The magnetization curve of a spin-½ Heisenberg strip with four sites, one pentagon and one pendant spin per cell

Each cell n ∈ ℤ has spins aₙ, bₙ, cₙ and dₙ of length ½ (ħ = 1), and

H = H₀ − h Sᶻ_total, with H₀ = Σₙ [aₙ·bₙ + 0.5 (aₙ·cₙ + cₙ·aₙ₊₁ + cₙ·dₙ) + bₙ·bₙ₊₁].

Bound M, the ground state's Sᶻ per cell, for h ≥ 0.

Bounds on energies, M and h are rounded outwards (lower ones down, upper ones up). Widths come from the printed bounds.

Let e(h) be the ground-state energy per cell. At h = 1.25, the translates of

K = 0.5 a₁·b₁ + 0.5 a₂·b₂ + 0.5 a₁·c₁ + 0.5 c₁·a₂ + b₁·b₂ + 0.5 c₁·d₁ − 0.625 aᶻ₁ − 0.625 aᶻ₂ − 0.625 bᶻ₁ − 0.625 bᶻ₂ − 1.25 cᶻ₁ − 1.25 dᶻ₁

add up to H. The lowest sectors of K begin at −1.717 for total Sᶻ = 0 (20 states), −2.243 for 1 (15), −(15 + √13)/8 ≈ −2.326 for 2 (6) and −1.625 for 3 (1). So e(1.25) ≥ −2.326.

Below, L ≤ e comes in the same way from clusters of up to ten spins, with the best added operator that cancels between translates. These are separate certificates, which are not printed, and L(1.25) = −2.146 improves on the bound from K. A matrix-product state with ⟨H₀⟩ ≤ ε and magnetization m (both rounded safely) gives e ≤ U = ε − hm, rounded up. Reversing all spins shows that M ≥ 0 for h > 0. A ground state at h is a trial state at h′, so (h′ − h)M ≤ U(h) − L(h′), and the best h′ on each side gives the last column. A cluster certificate proves M = 2 for h > 2.652.

h | ε | m | U | L | proved M
0 | −1.2825 | 0 | −1.2825 | −1.3 | within ±0.19
0.25 | −1.2337 | 0.2278 | −1.2906 | −1.328 | 0 to 0.60
0.5 | −1.1516 | 0.4681 | −1.3856 | −1.44 | 0.23 to 0.85
0.75 | −0.8125 | 1 | −1.5625 | −1.597 | 0.49 to 1.10
1 | −0.8125 | 1 | −1.8125 | −1.837 | 0.86 to 1.34
1.25 | −0.3831 | 1.3768 | −2.1041 | −2.146 | 1.06 to 1.66
1.5 | −0.1759 | 1.5299 | −2.4707 | −2.53 | 1.29 to 1.71
1.75 | −0.0567 | 1.6036 | −2.863 | −2.936 | 1.43 to 1.76
2 | 0.062 | 1.6669 | −3.2718 | −3.35 | 1.50 to 1.81
2.25 | 0.2095 | 1.7362 | −3.6969 | −3.763 | 1.55 to 1.86
2.5 | 0.439 | 1.8324 | −4.142 | −4.177 | 1.61 to 1.94
2.75 | 0.875 | 2 | −4.625 | −4.625 | 2

The trial states stay at m ≈ 1 (1/2 of saturation) from h = 0.75 to 1, but with U − L up to 0.0345 there, M is held only loosely. The trial state at h = 0.75 has, averaged over n, ⟨aᶻₙ⟩ = 0.021, ⟨bᶻₙ⟩ = 0.093, ⟨cᶻₙ⟩ = 0.393, ⟨dᶻₙ⟩ = 0.493, ⟨aₙ·bₙ⟩ = −0.499, ⟨aₙ·cₙ⟩ = −0.163, ⟨cₙ·aₙ₊₁⟩ = −0.163, ⟨bₙ·bₙ₊₁⟩ = −0.234 and ⟨cₙ·dₙ⟩ = 0.166.

At h = 1, the rows 0.75 and 1.25 give (−1.597 + 1.8125)/0.25 ≤ M ≤ (−1.8125 + 2.146)/0.25. That interval depends on the cluster (a run of sites in the order a₁, b₁, c₁, d₁, a₂, …) as follows.

best of up to three clusters of each length, by the sum of both L | L(0.75) | L(1.25) | M(1) | width, as a part of saturation | time
a₁…b₂ | −1.885 | −2.326 | 0 to 2 | 100% | 0.1 s
a₁…c₂ | −1.801 | −2.326 | 0.04 to 2 | 98% | 0.2 s
a₁…d₂ | −1.795 | −2.326 | 0.07 to 2 | 97% | 0.6 s
b₁…b₃ | −1.61 | −2.148 | 0.81 to 1.35 | 27% | 2 s
first table (up to 10 spins) | −1.597 | −2.146 | 0.86 to 1.34 | 24% | 7 s

The rounded table can't prove an exactly flat plateau, but it limits how wide one can be. A state of magnetization M has ⟨H₀⟩ ≥ L + hM for every row of the first table. To be a ground state it must lie at or below every trial energy, which is possible only between the fields listed here for chosen values of M.

M | ⟨H₀⟩ ≥ | lowest h | highest h
0 | −1.3 | 0 | (−1.2337 + 1.3)/0.2278 ≤ 0.30
1 | −0.837 | (−0.837 + 1.1516)/(1 − 0.4681) ≥ 0.59 | (−0.3831 + 0.837)/(1.3768 − 1) ≤ 1.21